The order of the low levels of BeH₆⁸⁺ (line, R = 1.5 bohr)

Two electrons move in the continuum around fixed nuclei: H(1), Be, H(2), H(3), H(4), H(5) and H(6) lie on a line in that order, with spacing R, where R = 1.5. In atomic units Ĥ = h₁ + h₂ + 1/r₁₂, with h = −∇²/2 − 1/r_H(1) − 4/r_Be − 1/r_H(2) − 1/r_H(3) − 1/r_H(4) − 1/r_H(5) − 1/r_H(6). Energies omit the nuclear repulsion, 4·1/1.5 + 2·4/1.5 + 4·1/3 + 4/3 + 3·1/4.5 + 4/4.5 + 2·1/6 + 4/6 + 1/7.5 + 4/7.5 + 1/9 = 14. The point group is C∞v, of whose rotations about the z axis only multiples of 45° are used to sort the states. Levels are numbered 1¹Σ⁺, 2¹Σ⁺, … in each sector. How much of their order can be proved?

Bounds are rounded outwards (lower ones down, upper ones up). Gaps come from the printed numbers.

The states of h below −3.17 are counted by the eigenvalues above 1 of its Birman–Schwinger kernel. Expanding that in 1995 Sturmians, with a bound on the rest, shows that eigenvalue number 8 is at most 0.991, so there are only 7: 5×σ + π. Gaussian orbitals |i⟩ approximate those, and 9×σ + 2×π more allow for correlation. Bounds on their residuals prove h ≥ Σ eᵢ|i⟩⟨i| − 3.17(1 − P), where P projects on all 20. These are the main ones used below, with their radius about the centre of charge, their mean inverse distance from each kind of centre (which shows where they sit) and their e:

orbital | √⟨r²⟩ | ⟨1/r_H(1)⟩ | ⟨1/r_Be⟩ | ⟨1/r_H(2)⟩ | ⟨1/r_H(3)⟩ | ⟨1/r_H(4)⟩ | ⟨1/r_H(5)⟩ | ⟨1/r_H(6)⟩ | e
1σ | 2.14 | 0.67 | 4.00 | 0.67 | 0.33 | 0.22 | 0.17 | 0.13 | −10.199
2σ | 1.54 | 0.45 | 0.90 | 1.34 | 0.56 | 0.30 | 0.21 | 0.16 | −4.701
3σ | 3.07 | 1.15 | 1.02 | 0.47 | 0.31 | 0.20 | 0.15 | 0.12 | −4.173
4σ | 1.9 | 0.25 | 0.46 | 0.59 | 1.09 | 0.76 | 0.38 | 0.24 | −3.754

Without repulsion a configuration has its bare energy, the sum of its e. A state with an electron outside P is only known to lie above −10.199 − 3.17 = −13.369, a ceiling on every bound from these orbitals. Bazley's projection restores part of the repulsion: by Cauchy–Schwarz, 1/r₁₂ is at least the operator that is (Q r₁₂ Q)⁻¹ on a set Q of configurations and 0 elsewhere, so that replacement lowers every level. Here Q holds all 400 products, and the true Ĥ in the same space gives upper bounds (96 s). Each gap is relative to the level's distance below the one-electron ion at −10.190.

level | leading configuration (uncertified) | its bare energy | lower | upper | gap
1¹Σ⁺ | (1σ)² 98% | −10.199 − 10.199 = −20.398 | −18.274 | −18.022 | 3.2%
1³Σ⁺ | 1σ 2σ 92% | −10.199 − 4.701 = −14.900 | −14.178 | −14.149 | 0.73%
2¹Σ⁺ | 1σ 2σ 88% | −10.199 − 4.701 = −14.900 | −14.130 | −14.091 | 1.0%
2³Σ⁺ | 1σ 4σ 50% | −10.199 − 3.754 = −13.953 | −13.625 | −13.594 | 0.91%
3¹Σ⁺ | 1σ 4σ 66% | −10.199 − 3.754 = −13.953 | −13.594 | −13.561 | 0.98%
3³Σ⁺ | 1σ 3σ 59% | −10.199 − 4.173 = −14.372 | −13.549 | −13.516 | 0.99%
4¹Σ⁺ | 1σ 3σ 80% | −10.199 − 4.173 = −14.372 | −13.469 | −13.389 | 2.5%

The same calculation puts every other level at −13.369 or above, so exactly 4·1 + 3·3 = 13 states lie lower, counting each level's spin and spatial degeneracy. The proved order is 1¹Σ⁺ < 1³Σ⁺ < 2¹Σ⁺ < {2³Σ⁺, 3¹Σ⁺} < 3³Σ⁺ < 4¹Σ⁺, with overlapping enclosures in braces. Repulsion puts 3¹Σ⁺ below 4¹Σ⁺, although 1σ 4σ starts 0.419 above 1σ 3σ.

Separate Temple–Lehmann bounds with correlated Gaussians narrow 1¹Σ⁺ to [−18.0376951, −18.0376644] and 1³Σ⁺ to [−14.15315, −14.15205].

Where one configuration makes up at least half of both a triplet and a singlet of the same symmetry, the best of these enclosures test Hund's rule. The means are those of the pure configuration in each spin:

configuration | levels | ⟨r₁₂⟩ | ⟨1/r₁₂⟩ | singlet − triplet | lower level
1σ 2σ | 1³Σ⁺, 2¹Σ⁺ | 1.50, 1.45 | 0.799, 0.910 | [0.02205, 0.06215] | triplet
1σ 4σ | 2³Σ⁺, 3¹Σ⁺ | 3.17, 3.17 | 0.406, 0.450 | [0.000, 0.064] | undecided
1σ 3σ | 3³Σ⁺, 4¹Σ⁺ | 1.45, 1.41 | 0.821, 0.985 | [0.047, 0.160] | triplet